Energy bounds for the spin-1 Heisenberg chain with bonds from the substitution A → AAAB, B → AA

An infinite chain has spins Sₙ of length 1 (ħ = 1). A bond of type A adds −Sₙ·Sₙ₊₁ to H, and one of type B adds Sₙ·Sₙ₊₁. The letters are those of the infinite word that A → AAAB, B → AA generates. Bound the ground-state energy per site, e.

Bounds are rounded outwards (lower ones down, upper ones up). Gaps come from the printed bounds.

The word begins AAABAAABAAABAAAAABAAABAA. The letter counts transform by [[3, 2], [1, 0]], with leading eigenvalue (3 + √17)/2, so A and B have frequencies (−1 + √17)/4 and (5 − √17)/4. Counting longer words in the substituted ones gives theirs likewise. Share each term equally among the windows of three spins that hold it. H is the sum of the windows' operators, so e is at least the mean of their lowest levels.

bonds | frequency | operator | lowest level
AA | (−3 + √17)/2 | −0.5 S₁·S₂ − 0.5 S₂·S₃ | −1
AB | (5 − √17)/4 | −0.5 S₁·S₂ + 0.5 S₂·S₃ | −√7/2 ≈ −1.3229
BA | (5 − √17)/4 | 0.5 S₁·S₂ − 0.5 S₂·S₃ | −√7/2 ≈ −1.3229

So e ≥ −1.1416.

On four spins equal shares give −1.1307. Shares may depend on the word, if they still add up along the chain. These optimized and rounded ones do better:

bonds | frequency | operator | lowest level
AAA | (−11 + 3√17)/4 | −0.25 S₁·S₂ − 0.5 S₂·S₃ − 0.25 S₃·S₄ | −1
AAB | (5 − √17)/4 | −0.25 S₁·S₂ − 0.75 S₂·S₃ + 0.5 S₃·S₄ | −1.7829
ABA | (5 − √17)/4 | 0 | 0
BAA | (5 − √17)/4 | 0.5 S₁·S₂ − 0.75 S₂·S₃ − 0.25 S₃·S₄ | −1.7829

So e ≥ −1.1241.

On five spins equal shares give −1.1207. These optimized and rounded ones do better:

bonds | frequency | operator | lowest level
AAAA | −4 + √17 | −0.5 S₂·S₃ − 0.5 S₃·S₄ | −1
AAAB | (5 − √17)/4 | 0 | 0
AABA | (5 − √17)/4 | −0.5 S₁·S₂ − 0.75 S₂·S₃ + 0.5 S₃·S₄ − 0.25 S₄·S₅ | −2.2528
ABAA | (5 − √17)/4 | −0.25 S₁·S₂ + 0.5 S₂·S₃ − 0.75 S₃·S₄ − 0.5 S₄·S₅ | −2.2528
BAAA | (5 − √17)/4 | 0 | 0

So e ≥ −1.1109.

From above, cut the chain into blocks in symmetrized ground states, so that cut bonds average to zero. For example, open blocks have ground energies −1.000 for A, −2.000 for B, −3.000 for AAA, −3.602 for AAB and −3.585 for ABA. Optimized cuts give e ≤ −0.718 for blocks of up to 2 spins, −0.881 for 4, −0.957 for 6, −0.993 for 8 and −1.013 for 10. With up to six, the main blocks are AABAA (44% of the spins), BAAAB (31%) and BAAAA (12%). After 5 substitutions A and B become blocks of 634 and 356 spins that tile the chain with the frequencies of A and B. On them, matrix-product states of bond dimension 16 have energies of at most −692.75 and −388.83, so the mean energy over the mean length gives e ≤ −1.092.

In the optimized lower bounds below, each window may pass to the next any operator on their common spins, which can beat the shares printed above. A gap is the distance to −1.092, as a fraction of |e| ≈ 1.092.

spins | words | equal shares | gap | optimized | gap | time
3 | 3 | −1.1416 | 4.5% | −1.1416 | 4.5% | 0.2 s
4 | 4 | −1.1307 | 3.5% | −1.124 | 2.9% | 0.4 s
5 | 5 | −1.1207 | 2.6% | −1.1105 | 1.7% | 0.8 s
6 | 7 | −1.117 | 2.3% | −1.108 | 1.5% | 4 s

Hence −1.108 ≤ e ≤ −1.092. The lower bound comes from the optimized windows of six spins in this table, by a separate certificate that is not printed.